Bound states of a network with seven attractive vertices and two leads

The wires are AE, DG, EG of length 1; AC, CE, FH, FI of length 2; AB, BD, CF, CG, EI of length 3. Half-infinite leads start at E and F. A continuous ψ has the energy ∫ψ′² + Σαψ(vertex)², with α = −2 at D and I; α = −1 at B, C, F, G and H; α = 0 at A and E. Count the levels λ = −κ² below the continuum, and bound them.

Bounds on λ and κ are rounded outwards (lower ones down, upper ones up), and for the supersolution κ coth κℓ is rounded down and κ/sinh κℓ up. Percentages and factors come from the printed bounds, and are rounded up.

For given vertex values, named after the vertices, the least energy is approached with ψ linear on the wires and nearly constant on the leads:

11A²/6 − B²/3 + 2C²/3 − 2D²/3 + 17E²/6 + F²/3 + 4G²/3 − H²/2 − 7I²/6 − 2AB/3 − AC − 2AE − 2BD/3 − CE − 2CF/3 − 2CG/3 − 2DG − 2EG − 2EI/3 − FH − FI
= −(1/2)(H + F)² − (1/3)(B + A + D)² − (1/3)(D − A + 3G)² + (5/6)(F − 2C/5 − 3I/5)² − (22/15)(I + 3C/22 + 5E/22)² + (5/2)(A − C/5 − 2E/5 − 2G/5)² + (76/165)(C − 27E/19 − 22G/19)² + (30/19)(E − 41G/30)² + (11/30)G².

With four negative squares, there are exactly four negative levels.

Cutting every wire at its midpoint lowers all levels, and forcing ψ = 0 at a vertex's neighbours raises the lowest. Either way, each attractive vertex is left at the centre of a star, whose κ solves one equation.

vertex | cut star | pinned star
B | κ[2 tanh(3κ/2)] = 1, κ ≤ 0.661 | κ[2 coth(3κ)] = 1, κ ≥ 0.429
C | κ[2 tanh(κ) + 2 tanh(3κ/2)] = 1, κ ≤ 0.475 | unbound: Σ1/ℓ = 5/3 ≥ 1
D | κ[tanh(κ/2) + tanh(3κ/2)] = 2, κ ≤ 1.304 | κ[coth(κ) + coth(3κ)] = 2, κ ≥ 0.787
F | κ[1 + 2 tanh(κ) + tanh(3κ/2)] = 1, κ ≤ 0.424 | unbound: Σ1/ℓ = 4/3 ≥ 1
G | κ[2 tanh(κ/2) + tanh(3κ/2)] = 1, κ ≤ 0.693 | unbound: Σ1/ℓ = 7/3 ≥ 1
H | κ[tanh(κ)] = 1, κ ≤ 1.2 | κ[coth(2κ)] = 1, κ ≥ 0.957
I | κ[tanh(κ) + tanh(3κ/2)] = 2, κ ≤ 1.142 | κ[coth(2κ) + coth(3κ)] = 2, κ ≥ 0.977

So −1.71 ≤ λ₁ ≤ −0.954.

For given vertex values, the least energy plus κ²∫ψ² is a quadratic form. Its matrix Q has the diagonal α + κ×(leads) + Σκ coth κℓ and the off-diagonals −κ/sinh κℓ. At κ = 1.01, (κ coth κℓ, κ/sinh κℓ) is (1.318, 0.849) for ℓ = 1; (1.046, 0.273) for ℓ = 2; (1.014, 0.098) for ℓ = 3. Rounded down and applied to (1, 1, 1, 8, 1, 4, 3, 24, 20), Q gives

A: 3.378×1 − 0.098×1 − 0.273×1 − 0.849×1 = 2.158
B: 1.028×1 − 0.098×(1 + 8) = 0.146
C: 3.120×1 − 0.273×(1 + 1) − 0.098×(4 + 3) = 1.888
D: 0.332×8 − 0.098×1 − 0.849×3 = 0.011
E: 5.706×1 − 0.849×(1 + 3) − 0.273×1 − 0.098×20 = 0.077
F: 3.116×4 − 0.098×1 − 0.273×(24 + 20) = 0.354
G: 2.650×3 − 0.098×1 − 0.849×(8 + 1) = 0.211
H: 0.046×24 − 0.273×4 = 0.012
I: 0.060×20 − 0.098×1 − 0.273×4 = 0.01

Such a positive vector with no negative row (a supersolution) makes Q positive semidefinite, so λ₁ ≥ −1.0201. In general Q has one negative pivot for each level below −κ². Take the pivots from A to I.

At κ = 1.008 they are 3.37, 1.02, 3.09, 0.321, 5.45, 3.11, 0.264, 0.020, 0.0018, and at 1.007 the negative one is I's −0.0018, so −1.0161 ≤ λ₁ ≤ −1.0140.
At κ = 0.992 they are 3.34, 0.991, 3.03, 0.295, 5.38, 3.05, 0.0030, 0.0048, −0.262, and at 0.991 the negative ones are G's −0.015 and I's −0.14, so −0.9841 ≤ λ₂ ≤ −0.9820.
At κ = 0.97 they are 3.28, 0.948, 2.95, 0.259, 5.28, 2.96, −0.427, −0.016, 0.0034, and at 0.969 the negative ones are G's −0.45, H's −0.017 and I's −0.00078, so −0.9409 ≤ λ₃ ≤ −0.9389.
At κ = 0.406 they are 2.14, −0.065, 1.13, 0.567, 2.49, 1.02, 0.028, −0.593, −1.09, and at 0.405 the negative ones are B's −0.066, G's −0.032, H's −0.59 and I's −1.1, so −0.16484 ≤ λ₄ ≤ −0.16402.

Against those upper bounds, κ² of the deepest cut stars overstates the binding energies by at most 68%, 47%, 39% and a factor of 3.0, and the supersolution, with κ set just above the numerical ground state's, overstates the first by at most 0.61%.

With R the inverse of the zero-energy form's matrix, changing one α by −1/Rᵥᵥ makes that form singular, and a level passes through zero.

vertex | α | Rᵥᵥ | the count becomes
A | 0 | 329/44 | 5 for α < −44/329 ≈ −0.134
B | −1 | −31/11 | 3 for α ≥ −20/31 ≈ −0.645
C | −1 | 29.66 | 5 for α < about −1.03
D | −2 | 149/44 | 5 for α < −342/149 ≈ −2.30
E | 0 | 63/11 | 5 for α < −11/63 ≈ −0.175
F | −1 | 525/176 | 5 for α < −701/525 ≈ −1.34
G | −1 | 30/11 | 5 for α < −41/30 ≈ −1.37
H | −1 | 173/176 | 5 for α < −349/173 ≈ −2.02
I | −2 | 15/16 | 5 for α < −46/15 ≈ −3.07